Do 4dσ and 4fσ cross in BHe⁶⁺?

An electron in ℝ³ has H = −½Δ − 5/r_A − 2/r_B in atomic units, with A and B fixed R apart. In ξ = (r_A+r_B)/R and η = (r_B−r_A)/R, the level 4dσ has axial angular momentum m = 0, one node in ξ and 2 nodes in η, and 4fσ has m = 0, no node in ξ and 3 nodes in η (the names are those of the united atom). Are their energies E(R) ever equal?

Bounds are rounded outwards (lower ones down, upper ones up). The column "apart by at least" and the percentage come from the printed bounds.

4dσ starts from charge 7's 4d as −49/32 − (7/48)R². 2sσ, 3pσ and 4dσ never cross, so at large R they end at −25/8 (n = 2 on A), −25/18 (n = 3 on A) and −25/32 (n = 4 on A), 4dσ with parabolic numbers n₁ = 1, n₂ = 2. There it is about −25/32 − 2/R − 12/(5R²).
4fσ starts from charge 7's 4f as −49/32 − (7/144)R². 1sσ, 2pσ, 3dσ and 4fσ never cross, so at large R they end at −25/2 (n = 1 on A), −25/8 (n = 2 on A), −2 (n = 1 on B) and −25/18 (n = 3 on A), 4fσ with parabolic numbers n₁ = 0, n₂ = 2. There it is about −25/18 − 2/R − 18/(5R²).
These series put 4dσ lower at small R and 4fσ lower at large R.

With E = −2p²/R², 2r_Ar_B(H−E) is the sum of X = −∂(ξ²−1)∂ + p²(ξ²−1) − 7Rξ on ξ > 1 and Y = −∂(1−η²)∂ + p²(1−η²) − 3Rη on |η| < 1. 4dσ pairs X's second eigenvalue α with Y's third β, and 4fσ the lowest with the fourth. As α + β grows with p and vanishes at the level, a level is above a trial energy exactly when its α + β > 0 there. On Laguerre and Legendre series, X and Y are diagonal plus a sum of squares. Dropping the squares beyond a cut gives exact floors under α and β, and zeroing the coefficients beyond it gives ceilings.
At R = 1.5 and p = 1.4, 4dσ has α ≤ −7.8 and β ≤ 7.4, so α + β ≤ −0.4; 4fσ has α ≥ −12.8 and β ≥ 13.1, so α + β ≥ 0.3. So 4dσ < −2(1.4/1.5)² < 4fσ.
At R = 2.5 and p = 2.4, 4dσ has α ≥ −9.1 and β ≥ 9.9, so α + β ≥ 0.8; 4fσ has α ≤ −16.3 and β ≤ 15.5, so α + β ≤ −0.8. So 4fσ < −2(2.4/2.5)² < 4dσ.
Hence they cross between 1.5 and 2.5. At 2.5, cuts at N Laguerre and L Legendre terms give:
N | L | 4fσ | 4dσ | apart by at least | time
3 | 5 | [−2.38, −1.95] | [−1.78, −1.72] | 0.17 | 9 ms
3 | 7 | [−2.046, −2.032] | [−1.735, −1.727] | 0.297 | 10 ms

Bisecting [1.5, 2.5], with cuts that enclose each level to 1/30 of their difference before rounding:
R | 4dσ | 4fσ | lower | N, L (each the larger of the two levels')
2 | [−1.800, −1.799] | [−1.845, −1.843] | 4fσ | 4, 8
1.8 | [−1.817, −1.816] | [−1.771, −1.769] | 4dσ | 4, 7
1.9 | [−1.8088, −1.8087] | [−1.8058, −1.8056] | 4dσ | 4, 8
1.95 | [−1.805, −1.804] | [−1.825, −1.824] | 4fσ | 4, 8
1.92 | [−1.8072, −1.8069] | [−1.8134, −1.8132] | 4fσ | 4, 8
1.91 | [−1.8079, −1.8078] | [−1.8095, −1.8094] | 4fσ | 4, 9
1.905 | [−1.80831, −1.80830] | [−1.80757, −1.80756] | 4dσ | 5, 9
A crossing lies in [1.905, 1.91], a range of 0.26%. The product RE falls as R grows, by the virial theorem, so the energy there is between 1.91×(−1.8079)/1.905 ≥ −1.8127 and 1.905×(−1.8083)/1.91 ≤ −1.8035, using long cuts for 4dσ's floor at 1.91 and its ceiling at 1.905.

There, uncertified, 4dσ has kinetic energy 1.64, ⟨ξ⟩ = 1.86 and ⟨η⟩ = −0.30 in its eigenfunctions of X and Y, and 4fσ has 2.53, 1.74 and −0.11, so the slopes differ by 0.89/1.91 ≈ 0.47. Both have m = 0, yet the non-crossing rule fails, because α is a further conserved quantity: about −8.28 for 4dσ and −14.0 for 4fσ.

Since RE falls, on a stretch [x, y] the difference 4dσ − 4fσ is at least (y × 4dσ's floor at y − x × 4fσ's ceiling at x)/y:
on [3.5, 5], (3.5×2.18 − 5×1.33)/5 ≥ 0.196;
on [2.68, 3.5], (2.68×2.08 − 3.5×1.56)/3.5 ≥ 0.0326;
on [2.5, 2.68], (2.5×2.03 − 2.68×1.71)/2.68 ≥ 0.183.
That excludes a crossing from 2.5 to 5.